Weighted clusters for the spin-1/2 Heisenberg model on the body-centred cubic lattice

Spins 1/2 sit on the infinite body-centred cubic lattice. Its 3D cell has one site (A), and A(1,0,0) is A shifted by (1,0,0) cells. Each cell's four bonds are equivalent, with J = 1: A–A(1,0,0), A–A(0,1,0), A–A(0,0,1), A–A(1,1,1).
H = Σ J Sᵢ·Sⱼ counts each bond once, with ħ = 1. Bound the ground-state energy per site, e.

Bounds are rounded outwards (lower ones down, upper ones up), and a tiny safety margin can shift even round values. Gaps and percentages come from the printed numbers.

Let c be the mean of ⟨S·S⟩ over the bonds. Then e = 4c. Adding angular momenta shows 8c ≥ −5/2 on an eight-arm star. Multiplying by 0.5 gives e ≥ −1.2500.

Any state bounds e from above. These repeat a unit along the given cell vectors, perhaps with commuting or disjoint gates on top, so that interval arithmetic can evaluate them on the infinite lattice.
optimized unit | repeated by | e ≤
two unentangled spins | (1,1,0) (1,0,1) (0,1,1) | −1 + 10⁻⁶
two spins with 8 commuting gates exp(−iθSᶻSᶻ), one a bond, in local axes | (1,1,0) (1,0,1) (0,1,1) | −1.1324
one 16-site cluster | (2,2,0) (2,0,2) (0,2,2) | −1.0699
one 16-site cluster joined by four 4-site gates | (2,2,0) (2,0,2) (0,2,2) | −1.1042

For Anderson's cluster bound, spread one cell's total coupling, 4 for c, over the matching terms in a cluster, to make an operator W. Averaged over its symmetry copies, ⟨W⟩ = e in the ground state, so e ≥ λ for its lowest eigenvalue λ. The weights can be tuned, and other terms added with weights that cancel over equivalent places, since neither changes that average. These are six of 46 clusters tried with tuned weights, each the best trade-off of bound and simplicity in its size range, except V, picked as a weaker contrast:
I, A with four of its eight neighbours: A, A(−1,0,0), A(0,−1,0), A(0,0,−1), A(1,1,1)
II, A with seven of its eight neighbours: A, A(−1,0,0), A(0,−1,0), A(0,0,−1), A(1,1,1), A(0,1,0), A(0,0,1), A(−1,−1,−1)
III, A with its eight neighbours: A, A(1,0,0), A(−1,0,0), A(0,1,0), A(0,−1,0), A(0,0,1), A(0,0,−1), A(1,1,1), A(−1,−1,−1)
IV, A with its eight neighbours and three further sites: A, A(−1,0,0), A(1,0,0), A(0,−1,0), A(0,0,−1), A(1,1,1), A(0,1,0), A(0,0,1), A(−1,−1,−1), A(−1,−1,0), A(−1,0,−1), A(0,1,1)
V, a bond with eight of its 14 neighbours and two further sites: A, A(1,0,0), A(−1,0,0), A(2,0,0), A(−2,0,0), A(3,0,0), A(0,−1,0), A(0,0,−1), A(1,1,0), A(1,0,1), A(0,−1,−1), A(1,1,1)
VI, a square with ten of its 22 neighbours and two further sites: A, A(1,0,0), A(1,1,0), A(0,1,0), A(0,0,−1), A(1,1,1), A(−1,0,0), A(0,−1,0), A(2,1,0), A(1,2,0), A(−1,−1,0), A(2,2,0), A(0,0,1), A(1,1,−1), A(−1,−1,−1), A(2,2,1)

The table has certified lower bounds on e, with the number of free weights in brackets. The gap is from a row's best bound to the best trial state's energy, relative to that energy's magnitude, 1.1324.
cluster | sites | bonds | equal weights | tuned weights | added pair terms | added four-site terms | gap | seconds
I | 5 | 4 | −1.5001 | none free | none free | none free | 32% | <0.1
II | 8 | 7 | −1.2858 | −1.2858 (2) | −1.2858 (5) | −1.2858 (31) | 14% | 0.2
III | 9 | 8 | −1.2501 | none free | none free | none free | 10% | <0.1
IV | 12 | 20 | −1.3552 | −1.2501 (6) | −1.2501 (16) | not run | 10% | 0.5
V | 12 | 17 | −1.5923 | −1.3920 (4) | −1.3675 (8) | −1.3647 (26) | 21% | 1
VI | 16 | 24 | −1.3147 | −1.2432 (2) | −1.2060 (10) | not run | 6.5% | 11
On VI, tuned weights close 39% of the gap from −1.3147 and added pair terms 20%. The 9 sites of III beat the 12 of V by 0.1146.

Number the sites of III from 1 to 9. Equal weights put 0.5 for c on 1–2, 1–3, 1–4, 1–5, 1–6, 1–7, 1–8, 1–9. For total Sᶻ = 3/2, 5/2, 7/2, 9/2, W's lowest levels are −1.2500, −1.2500, −1.2500, 1.0000, and no other sector goes below the least of them. Interval Cholesky factorization proves W ≥ −1.2501, so e ≥ −1.2501.

The best lower bound is the table's entry for VI with added pair terms, whose certificate isn't printed. So −1.2060 ≤ e ≤ −1.1324, which is 0.1324 to 0.2060 below the unentangled state's −1. Quantum Monte Carlo on 1000 sites at temperature 1/40 gives an uncertified −1.1516 ± 0.0002, 74% of the way from the lower bound to the upper.